The dipole moment μ_z of BeAl⁺ from density matrices under an energy cap

BeAl⁺ has a bond of 2.84 Å, with z pointing from Be to Al. Ĥ is the Coulomb Hamiltonian of 4 electrons (12 more are frozen) in 8 orbitals: 5σ² 6σ² of Hartree–Fock (RHF) in cc-pVDZ, and the 6 virtual combinations closest to the ANO-RCC-MB space. Its rounded integrals define a finite-basis problem, not the continuum one. Energies are in mEh, with totals counted from E(RHF) = −256.254 Eh. The Fock levels are 5σ −640 (76% on Al), 6σ −487 (61% on Be), 7σ −171 (57% on Be), 2π −165 (81% on Al), 3π −73 (81% on Be) and 8σ 26 (58% on Be). Percentages are uncertified weights of orbitals on atoms and, below, of vectors in excitations i → a of the RHF determinant (only the largest are listed).

ψ is the lowest of 104 ¹A₁ states (in C₂v), and A is the dipole moment μ_z, Σqz over all charges q, about the centre of nuclear charge (in D). Operators are projected on these states. Enclose ⟨A⟩ in ψ by semidefinite programs over the 352 elements of the one- and two-electron density matrices, given the electron number N, the spin S and an upper bound U on the energy. Bounds are rounded outwards. Widths are taken from the printed bounds; other table entries, intermediate steps and diagnostics use unrounded values.

The one-electron matrix of A has the rounded eigenvalues −7.53, −3.37 (×2), −0.35, 7.36, 10.56 (×2), 14.46, and the frozen electrons add −11.23. Filling the unrounded ones from either end with 2 pairs gives A₋ = −33.1 ≤ A ≤ A₊ = 38.9. Shell by shell, RHF gives −11.230 (frozen electrons) − 2×0.261 (5σ) + 2×4.699 (6σ) ≈ −2.35. Every state has ⟨O†O⟩ ≥ 0 for O ~ aa (D), a†a† (Q) and a†a (G), and ⟨O†O + OO†⟩ ≥ 0 for aaa (T1) and a†aa (T2). For O ~ a†a that keep its spin and spatial symmetry, the eigenstate ψ also obeys 8 Brillouin equations ⟨[Ĥ, O]⟩ = 0 (B) and, being the lowest, stability, ⟨[O†, [Ĥ, O]]⟩ ≥ 0 (St). So ⟨A⟩ lies between the extremes of A over all density matrices that pass these tests and have ⟨Ĥ⟩ ≤ U; no gap is needed. With U = −63.56, from full CI, verified dual solutions give these intervals, whose widths are in units of 1.67, the distance from RHF's −2.35 to the uncertified true −0.68:
conditions | largest block | seconds | energy ≥ | ⟨A⟩ | width
D and occupations ≤ 2 | 16 | 0.16 | −372 | [−20.7, 19.5] | 24
DQ | 16 | 0.16 | −130 | [−9.8, 7.6] | 10
DQG | 24 | 0.35 | −68.3 | [−3.3, 1.5] | 2.9
DQG + B | 24 | 0.27 | −68.3 | [−1.9, 0.1] | 1.2
DQG + T1 + T2 | 160 | 7.1 | −63.68 | [−1.07, −0.30] | 0.46
DQG + T1 + T2 + B | 160 | 7.4 | −63.68 | [−0.82, −0.55] | 0.16

B removes 58% of the DQG width. It cannot raise the energy bound, since the relaxed set is closed under orbital rotations. T1 and T2 take the distance from that bound to U from 4.74 to 0.12, for which a square-root law predicts a width of 4.8×√(0.12/4.74) ≈ 0.76; it is 0.77. Keeping occupations between 0 and 2, DQG + B gives [−4.7, 2.5] without D, [−2.1, 0.1] without Q and [−6.3, 4.6] without G.

On states of this N and S, with the squares O†O sorted by O's spin, the DQG certificates read, with rounded multipliers, A + 3.3 ⪰ 0.267(U − Ĥ) + squares, whose mean in ψ includes 42% from singlet G, 19% from singlet D and 16% from triplet G; and 1.5 − A ⪰ 0.243(U − Ĥ) + squares, whose mean in ψ includes 53% from singlet G, 25% from singlet D and 14% from triplet G. DQG's extreme one-electron density matrices (uncertified) differ most in:
element | of A | at the minimum | in ψ | at the maximum
6σ–7σ | 6.37 | −0.071 | 0.090 | 0.237
6σ | 4.7 | 1.810 | 1.809 | 1.739
7σ | 5.16 | 0.090 | 0.090 | 0.141
5σ–8σ | 0.63 | −0.006 | 0.021 | 0.037
The minimum has |⟨[Ĥ, O]⟩| = 84 for the rotation of 6σ into 7σ, and a violated doublet T2 condition, led by a†(6σ) a(5σ) a(7σ). The maximum has |⟨[Ĥ, O]⟩| = 87 for the rotation of 6σ into 7σ, and a violated doublet T2 condition, led by a†(6σ) a(5σ) a(7σ).

Looser caps give these intervals, beside the extremes over genuine states under the same cap:
cap U | all ¹A₁ states (uncertified) | DQG | DQG + B | DQG + B + St
none | – | [−33.1, 38.9] | [−30.2, 37.7] | [−15.3, 18.5]
0 (RHF) | [−10.2, 7.4] | [−10.6, 7.7] | [−5.4, 3.0] | [−5.4, 3.0]
−60.0 (CISD) | [−2.8, 1.3] | [−4.2, 2.2] | [−2.2, 0.4] | [−2.2, 0.4]
−63.56 (full CI) | [−0.80, −0.57] | [−3.3, 1.5] | [−1.9, 0.1] | [−1.9, 0.1]

Under the RHF and CISD caps, DQG + B gives a narrower interval than perfect knowledge of which density matrices belong to states would. With no cap, B and St leave 47% of DQG's interval, and B alone 94%. The RHF value, −2.353, is first excluded by DQG + B, and DQG + T1 + T2 + B proves that correlation in this space raises ⟨A⟩ by 1.53 to 1.81 D. ⟨A⟩ is negative, as DQG + T1 + T2 is the first to prove.